Free energy of the spin-½ Heisenberg antiferromagnet on the bilayer square lattice with two types of bond at T = 8

The infinite bilayer square lattice has sites A and B in each cell (x,y). With a bare letter meaning cell 0, the bonds of type 1 are the translates of A–A(1,0), A–A(0,1), B–B(1,0) and B–B(0,1); those of type 2 are the translates of A–B. Each site has Pauli matrices σ = (X, Y, Z), and H is the sum of σᵢ·σⱼ over bonds of type 1 and 2 σᵢ·σⱼ over bonds of type 2. Bound f = −T ln tr e^(−H/T) per site.

Bounds are rounded outwards (lower ones down, upper ones up). Gaps and their scale Δ come from the printed numbers, and Δ is rounded up.

Cover the lattice with copies of a tile of N sites. The product of their Gibbs states gives Nf ≤ −T ln tr e^(−H_tile/T) + ⟨cut bonds⟩ (Gibbs–Bogoliubov). For a lower bound, put bonds related by H's symmetries in one class, and divide each coupling in the tile by the share of its class that the tiles keep. H is then the mean of that tiling's symmetric images, and as f is concave in H, Nf is at least the scaled tile's free energy.

The tile 1 = A, 2 = B has these levels.
total spin 0: −6
total spin 1: 2
The trace is e^(3/4) + 3e^(−1/4) ≈ 4.4534, and the cut bonds average zero, so f ≤ −5.9746. It lacks a class of bond, and so gives no lower bound.

The tile 1 = A(0,−1), 2 = B(0,−1), 3 = A, 4 = B, repeated by (1,0) and (0,2), has these levels.
total spin 0: −6 − 4√3, −6 + 4√3
total spin 1: −6, −2, 2
total spin 2: 6
The trace is e^(1.61603) + 3e^(3/4) + 3e^(1/4) + e^(−0.11603) + 3e^(−1/4) + 5e^(−3/4) ≈ 20.8248, so f ≤ −6.0722. Scaling 1–3, 2–4 by 4 makes the trace e^(3.232) + 3e^(3/2) + 3e^(1/2) + e^(−0.23) + 3e^(−1/2) + 5e^(−3/2) ≈ 47.45, so f ≥ −7.7194.

The tile 1 = A(0,−1), 2 = B(0,−1), 3 = A, 4 = B, 5 = A(0,1), 6 = B(0,1), repeated by (1,0) and (0,3), has these levels.
total spin 0: −10 − 4√6, −6 (×2), −10 + 4√6, 2
total spin 1: the characteristic polynomial has the factor E⁴ + 14E³ − 44E² − 632E + 800, and the levels are −13.448, −3 − √57, −7.955, −6, −4, 0, 1.207, −3 + √57, 6.197
total spin 2: −4, 0, 2, 4, 8
total spin 3: 10
With them unrounded, the trace is e^(2.47) + 3e^(1.68) + 3e^(1.32) + 3e^(0.99) + 5e^(3/4) + … ≈ 97.33, so f ≤ −6.1041. Scaling 1–3, 2–4, 3–5, 4–6 by 3 makes the trace e^(3.99) + 3e^(3.11) + 3e^(1.86) + 4e^(7/4) + 3e^(1.34) + … ≈ 220.58, so f ≥ −7.1951.

These are the bounds from the tiles found to keep the most squared coupling, with times that leave out that search.
N | bonds kept | f ≥ | f ≤ | time
2 | 1 of 5 | – | −5.9746 | <0.01 s
4 | 4 of 10 | −7.7194 | −6.0722 | <0.01 s
6 | 7 of 15 | −7.1951 | −6.1041 | 0.01 s
8 | 12 of 20 | −6.7925 | −6.1697 | 0.03 s
12 | 20 of 30 | −6.6620 | −6.2015 | 2 s

Now order the sites by y, then x, then letter. Give each a shield, a few earlier sites, and let h be its bonds to earlier sites. By strong subadditivity, f is at least the mean over sites of ⟨h⟩ − T[S(site and shield) − S(shield)]. Each term alone is at least −T ln λmax(R), where R is e^(−h/T) traced over the site.
A has the earlier neighbours A(−1,0), A(0,−1), and R has eigenvalues 2.000, 2.138 (×3). Its shield then grows by B(−1,0), B(0,−1), A(1,−1), B(1,−1).
B has the earlier neighbours A, B(−1,0), B(0,−1), and R has eigenvalues 2.076 (×2), 2.227 (×2), 2.520 (×4). Its shield then grows by B(1,−1), A(1,−1), B(2,−1).
So −4 ln(2.138 × 2.520) gives f ≥ −6.74. The Markov entropy decomposition instead minimizes that mean over density matrices that agree wherever their images under H's symmetries overlap, with shields grown to k sites. Its gap to the best tiling's f ≤ −6.2015 is given relative to Δ = 0.843, the most that the best lower bound lets f lie below −T ln 2.
k | unknown averages | f ≥ | gap/Δ | time
2 | 7 | −6.6732 | 56% | 0.1 s
3 | 12 | −6.5403 | 40% | 0.1 s
4 | 33 | −6.4176 | 26% | 0.2 s
5 | 89 | −6.3942 | 23% | 0.9 s
6 | 502 | −6.3873 | 22% | 8 s

These are some uncertified averages in the density matrices that attain those bounds, with a dash where none of them holds the sites.
average | k = 2 | k = 3 | k = 6
⟨XX⟩ on A, A(1,0) | −0.224 | −0.191 | −0.143
⟨XX⟩ on A, B | −0.310 | −0.315 | −0.301
⟨ZZ⟩ on A, B(−1,0) | 0.315 | 0.119 | 0.066
⟨ZZ⟩ on A(−1,0), A(0,−1) | 0.333 | 0.332 | 0.039
⟨ZZ⟩ on A(0,−1), B(−1,0) | – | −0.364 | −0.030

With translations as the only lattice symmetry, k = 5 gives −6.3986. For comparison, the high-temperature series −T ln 2 − 6T⁻¹ − 6T⁻² + (19/2)T⁻³ is no bound. It is set beside the bounds on f here.
T | k = 5 ≥ | tiles ≤ | series
32 | −22.375 | −22.333 | −22.374
16 | −11.490 | −11.405 | −11.486
8 | −6.395 | −6.201 | −6.370
4 | −4.572 | −4.096 | −4.499
2 | −4.410 | −3.593 | −4.699